3-state Potts model on the breathing pyrochlore lattice, with J₁, J₂ and J₄

The infinite breathing pyrochlore lattice has sites (0,0,0), (2,2,0), (2,0,2), (0,2,2), repeated with periods (5,5,0), (5,0,5) and (0,5,5), with metric R² = x² + y² + z². Each site has one of 3 colours s, and H = Σ J δ(sᵢ, sⱼ), counting each pair once, with couplings labelled by symmetry class.

class | R² | example | pairs per site
1 | 8 | (0,0,0) to (2,2,0) | 3/2
2 | 18 | (−3,−3,0) to (0,0,0) | 3/2
4 | 50 | (0,0,0) to (−5,5,0) | 3

Bound the ground-state energy per site, E₀, for (J₁, J₂, J₄) = (2, −1, 1), (−4, 1, 3), (4, −1, −1) and (1, 1, 1).

With spatial averages P = ⟨δ(sᵢ, sⱼ)⟩, the energy per site is E = (3/2)J₁P₁ + (3/2)J₂P₂ + 3J₄P₄. An inequality that holds in every state of a small cluster can be averaged over all the cluster's symmetry images. That makes it a linear constraint on these moments in any configuration, periodic or not. Below, a, b, c, … are the values on a cluster's sites, in order, and brackets give the classes of their pairs. Each step adds a constraint that the last optimum violates, and minimizes E again. The steps were picked from a wider search, with the final certificate known.

For (2, −1, 1), E = 3P₁ − (3/2)P₂ + 3P₄. Term by term, E ≥ −3/2 at the moments (P₁, P₂, P₄) = (0, 1, 0).
On the regular tetrahedron a (0,0,0), b (2,2,0), c (2,0,2), d (0,2,2) [all pairs in class 1], unit weights give ⟨Σ N²⟩ = 4 + 12P₁ ≥ 4+1+1, or L₁ = −1 + 6P₁ ≥ 0. Here N is the total weight of the sites of one colour, and 3 integers with a given sum have the least Σ N² when as equal as possible. It was −1 at the last optimum; now linear programming gives E ≥ −1 at (1/6, 1, 0).
On the 4-site cluster a (2,2,0), b (0,0,0), c (−3,0,−3), d (2,5,−3) [ab in class 1; bc, da in 2; cd in 4], one of a = b, b = c, c ≠ d, d = a must fail. Their failure rates obey (1 − P₁) + 2(1 − P₂) + (P₄) ≥ 1, or L₂ = 2 − P₁ − 2P₂ + P₄ ≥ 0. It was −1/6; now E ≥ −7/8 at (1/6, 11/12, 0).
On a (−3,−3,0), b (0,0,0), c (−8,2,0), d (−5,−3,2), e (−8,0,2), f (0,2,2) [ad, bf, ce in 1; ab, de in 2; ae, af, bd, cd in a further class 3, with R² = 38; ac, df in 4; bc, be, cf, ef in a further class 6, with R² = 68], weights 2, −1, 1, 2, −1, 1 give ⟨Σ N²⟩ = 12 + 4P₁ − 8P₂ + 8P₄ ≥ 4+1+1, or L₃ = 3 + 2P₁ − 4P₂ + 4P₄ ≥ 0. It was −1/3; now E ≥ −3/4 at (1/6, 5/6, 0).
On a (−3,−3,0), b (0,0,0), c (−5,5,0), d (0,2,2), e (−3,5,2), f (−5,0,5), g (−3,2,5) [bd, ce, fg in 1; ab, de, dg, eg in 2; ad, af, be, bg, cd, cg, df, ef in 3; ag, bc, bf, cf in 4; ac, ae in 6], weights −1, 2, 1, 1, −1, 1, 1 give ⟨Σ N²⟩ = 10 + 4P₁ − 6P₂ + 8P₄ ≥ 4+1+1, or L₄ = 2 + 2P₁ − 3P₂ + 4P₄ ≥ 0. It was −1/6; now E ≥ −2/3 at (1/6, 7/9, 0).
On a (0,0,0), b (−5,5,0), c (−5,−3,2), d (0,2,2), e (−5,0,5), with [ab] for δ(a, b), add these lines, whose means follow the arrows:
  [ad] → P₁
  −2[ce] → −2P₂
  2[cd] + [ab] + [ae] + [be] → 5P₄
  [bd] − [de] → 0, in class 3
Over 3⁵ states the least sum is −1, so L₅ = 1 + P₁ − 2P₂ + 5P₄ ≥ 0. It was −7/18; now E ≥ −1/2 at (1/6, 1, 1/6).
The certificate is E + 1/2 = (2/5)L₁ + (3/5)L₅ + (3/10)(1 − P₂), in which no term is negative. From above, a search of periodic cells suggests colour 1 where x − z ≡ 0 mod 3; colour 2 for 1; otherwise colour 3 (12-site cell). Per cell 3 of 18, 18 of 18 and 6 of 36 pairs are alike, which matches the optimum, so E₀ = −1/2.
Relative to the ordering energy (a uniformly random configuration’s energy minus this one’s), 3/2 + 1/2 = 2, the gap went 50%, 25%, 19%, 13%, 8.3%, 0, and dropping one constraint reopens it to 18% (L₁) or 8.3% (L₅). For general couplings the multipliers are (5J₁ − 2J₄)/20 on L₁, 3J₄/5 on L₅ and (−15J₂ − 12J₄)/10 on (1 − P₂). Varying J₄ alone, the proof holds for 0 ≤ J₄ ≤ 5/4.

For (−4, 1, 3), E = −6P₁ + (3/2)P₂ + 9P₄. With L₁ to L₅, E ≥ −6 at (1, 0, 0).
On the regular tetrahedron a (0,−3,−3), b (−3,0,−3), c (−3,−3,0), d (0,0,0) [all pairs in class 2], unit weights give ⟨Σ N²⟩ = 4 + 12P₂ ≥ 4+1+1, or L₆ = −1 + 6P₂ ≥ 0. It was −1; now E ≥ −23/4 at (1, 1/6, 0).
On a (−5,−3,2), b (−3,−3,0), c (0,0,0), d (0,2,2) [ab, cd in 1; bc in 2; da in 4], one of a = b, b = c, c = d, d ≠ a must fail. Their failure rates obey 2(1 − P₁) + (1 − P₂) + (P₄) ≥ 1, or L₇ = 2 − 2P₁ − P₂ + P₄ ≥ 0. It was −1/6; now E ≥ −21/4 at (11/12, 1/6, 0).
On a (0,−3,−3), b (7,0,−3), c (5,2,−3), d (7,−3,0), e (0,0,0), f (2,2,0) [bc, ef in 1; ae, bd, cf in 2; af, bf, cd, ce in 3; ac, df in 4; ab, ad, be, de in a further class 5, with R² = 58], weights 1, −1, 2, 1, −1, 2 give ⟨Σ N²⟩ = 12 − 8P₁ + 4P₂ + 8P₄ ≥ 4+1+1, or L₈ = 3 − 4P₁ + 2P₂ + 4P₄ ≥ 0. It was −1/3; now E ≥ −39/8 at (7/8, 1/4, 0).
On a (0,−3,−3), b (5,2,−3), c (7,−3,0), d (0,0,0), e (2,2,0), f (5,−3,2), g (2,0,2) [cf, de, dg, eg in 1; ad, be, fg in 2; ae, ag, bc, bd, bg, cg, df, ef in 3; ab, af, bf, ce in 4; ac, cd in 5], weights 1, 1, −1, −1, 1, 2, 1 give ⟨Σ N²⟩ = 10 − 6P₁ + 4P₂ + 8P₄ ≥ 4+1+1, or L₉ = 2 − 3P₁ + 2P₂ + 4P₄ ≥ 0. It was −1/8; now E ≥ −33/7 at (6/7, 2/7, 0).
On the tetrahedron a (5,0,−5), b (0,−3,−3), c (5,−5,0), d (0,0,0) [bd in 2; ab, bc in 3; ac, ad, cd in 4], unit weights give ⟨Σ N²⟩ = 4 + 2P₂ + 6P₄ + 4P₃ ≥ 4+1+1, or −1 + P₂ + 3P₄ + 2P₃ ≥ 0. On a (0,0,0), b (−5,5,0), c (0,2,2), d (−3,5,2), e (−5,0,5) [ac, bd in 1; cd in 2; ad, bc, ce, de in 3; ab, ae, be in 4], weights 1, 1, −1, −1, 1 give ⟨Σ N²⟩ = 5 − 4P₁ + 2P₂ + 6P₄ − 8P₃ ≥ 1, or 2 − 2P₁ + P₂ + 3P₄ − 4P₃ ≥ 0. Adding these two with weights 2 and 1 cancels P₃ and leaves L₁₀ = −2P₁ + 3P₂ + 9P₄ ≥ 0. It was −6/7; now E ≥ −17/4 at (1, 1/6, 1/6).
The certificate is E + 17/4 = (9/8)L₇ + (7/8)L₁₀ + 2(1 − P₁). Take colour 1 where x − z ≡ 0, 2, 13 mod 15; colour 2 for 8, 10, 12; otherwise colour 3 (12-site cell). Per cell 18 of 18, 3 of 18 and 6 of 36 pairs are alike, which matches the optimum, so E₀ = −17/4.
Relative to the ordering energy, 3/2 + 17/4 = 23/4, the gap went 30%, 26%, 17%, 11%, 8.1%, 0, and dropping one constraint reopens it to 9.3% (L₇) or 8.1% (L₁₀). The simpler choice of colour 1 everywhere has moments (1, 1, 1), so the certificate's nonzero term is L₁₀ = 10, and it lies (7/8)·10 = 35/4 above the lower bound.

For (4, −1, −1), E = 6P₁ − (3/2)P₂ − 3P₄. With L₁ to L₁₀, E ≥ −7/2 at (1/6, 1, 1).
On a (−5,2,−3), b (−5,5,0), c (0,0,0), d (0,2,2) [cd in 1; ab in 2; bc, da in 4], one of a = b, b = c, c ≠ d, d = a must fail. Their failure rates obey (1 − P₂) + 2(1 − P₄) + (P₁) ≥ 1, or L₁₁ = 2 + P₁ − P₂ − 2P₄ ≥ 0. It was −5/6; now E ≥ −9/4 at (1/6, 1, 7/12).
The certificate is E + 9/4 = (3/4)L₁ + (3/2)L₁₁. Take colour 1 where x + z ≡ 0 mod 5; colour 2 for 4; otherwise colour 3 (4-site cell). Per cell 1 of 6, 1 of 6 and 12 of 12 pairs are alike, and the moments are (1/6, 1/6, 1), so E₀ = −9/4.
Relative to the ordering energy, 1/2 + 9/4 = 11/4, the gap went 45%, 0, and dropping one constraint reopens it to 27% (L₁) or 45% (L₁₁).

For (1, 1, 1), E = (3/2)P₁ + (3/2)P₂ + 3P₄. With L₁ to L₁₁, E ≥ 1/2 at (1/6, 1/6, 0).
The certificate is E − 1/2 = (1/4)L₁ + (1/4)L₆ + 3P₄. Take colour 1 at (−3,0,−3), (7,0,−3), (5,2,−3), (0,0,0), (−8,2,0), (12,2,0), (5,5,0), (−3,7,0), (0,−8,2), (0,2,2), (0,0,10), (2,0,12); colour 2 at (0,−3,−3), (2,5,−3), (0,7,−3), (2,−8,0), (7,−3,0), (−10,0,0), (7,7,0), (0,10,0), (−8,0,2), (2,0,2), (5,0,5), (0,2,12); otherwise colour 3, with periods (5,5,10), (−5,10,5), (10,10,−10) (36-site cell). Per cell 9 of 54, 9 of 54 and 0 of 108 pairs are alike, which matches the optimum, so E₀ = 1/2.
Relative to the ordering energy, 2 − 1/2 = 3/2, dropping one constraint reopens the gap to 17% (L₁) or 9.3% (L₆). For general couplings the multipliers are J₁/4 on L₁, J₂/4 on L₆ and 3J₄ on P₄. Varying J₄ alone, the proof holds for J₄ ≥ 0. Below 0 the structure is beaten by colour 1 where x + z ≡ 0 mod 5; colour 2 for 4; otherwise colour 3 (4-site cell), with moments (1/6, 1/6, 1).

The searches whose results were kept took 0.5 s.